A ring of 17 squares around 2/5 of a flux quantum

A B C D ·
E ○ F G H
I ○ ○ ○ J
K L M N O
P Q · · ·

A flux f = 2/5 threads the hole ○, and the lettered unit squares are field-free, with Neumann walls. Bound the lowest eigenvalue λ₁ of the continuum magnetic Laplacian.

Bounds, including those on the difference between two levels, are rounded outwards (lower ones down, upper ones up). Gaps and that difference come from the printed bounds.

For an upper bound, let ψ have constant modulus, and let its phase change only across the strips from the hole to the outside: B, E, I, J, M and N of length 1; CF, DG and LQ of length 2; FGH of length 3. They cross at right angles in F and G, and add like resistors, to Σ1/length = 47/6, so λ₁ ≤ (4π/5)²/(17×47/6) ≤ 0.0475.

From below, split ψ into its means on the squares and a remainder, which costs at least π². That gives 1/λ₁ ≤ 1/a + 1/π², where a is the lowest level of the squares' graph Laplacian, with the phase 4π/5 on KL and PQ. Less 0.0287, that matrix has these Gaussian pivots:

square | neighbours | diagonal | pivot
A | B E | 1.9713 | 1.971
B | A C | 1.9713 | 1.464
C | B D F | 2.9713 | 2.288
D | C G | 1.9713 | 1.534
E | A I | 1.9713 | 1.221
F | C G | 1.9713 | 1.379
G | D F H | 2.9713 | 1.085
H | G J | 1.9713 | 1.049
I | E K | 1.9713 | 1.041
J | H O | 1.9713 | 0.979
K | I L P | 2.9713 | 1.972
L | K M Q | 2.9713 | 2.464
M | L N | 1.9713 | 1.565
N | M O | 1.9713 | 1.333
O | J N | 1.9713 | 0.205
P | K Q | 1.9713 | 1.291
Q | L P | 1.9713 | 0.00062

All 17 are positive, so a > 0.0287 and λ₁ ≥ 0.0286. On Crouzeix–Raviart triangles of diameter h:

h | edges | Liu's bound | linear Ritz | gap/Ritz | time
1 | 117 | 0.0317 | 0.0388 | 18% | 10 ms
1/2 | 438 | 0.0334 | 0.0363 | 8.0% | 20 ms
1/4 | 1692 | 0.0342 | 0.0354 | 3.4% | 50 ms
1/8 | 6648 | 0.03453 | 0.03499 | 1.3% | 0.2 s

Given Liu's bound on a higher level, Lehmann–Goerisch with quartic elements encloses two.

f | graph bound | given | λ₁ | λ₂ | strips' bound
1/10 | 0.00181 | λ₃ ≥ 0.298 | 0.002198 to 0.002199 | 0.1541 to 0.1542 | 6π²/19975 ≤ 0.00297
1/5 | 0.00725 | λ₃ ≥ 0.331 | 0.008773 to 0.008774 | 0.1296 to 0.1297 | 24π²/19975 ≤ 0.0119
3/10 | 0.0161 | λ₃ ≥ 0.372 | 0.01966 to 0.01967 | 0.1024 to 0.1025 | 54π²/19975 ≤ 0.0267
2/5 | 0.0286 | λ₃ ≥ 0.413 | 0.03475 to 0.03476 | 0.07666 to 0.07667 | 96π²/19975 ≤ 0.0475
9/20 | 0.0359 | λ₃ ≥ 0.429 | 0.04380 to 0.04381 | 0.06486 to 0.06488 | 243π²/39950 ≤ 0.0601
1/2 | 0.0428 | λ₃ ≥ 0.435 | 0.053028 to 0.053031 | 0.054728 to 0.054731 | 6π²/799 ≤ 0.0742

At f = 1/2 they avoid crossing by 0.00169 to 0.00171, and the lower quartic state has these probabilities, in percent and uncertified:

10.4 10.7 10.3  9.5    ·
 9.0    ○  9.9  8.2  5.8
 6.6    ○    ○    ○  3.0
 4.6  2.8  0.8  0.1  1.0
 4.0  3.3    ·    ·    ·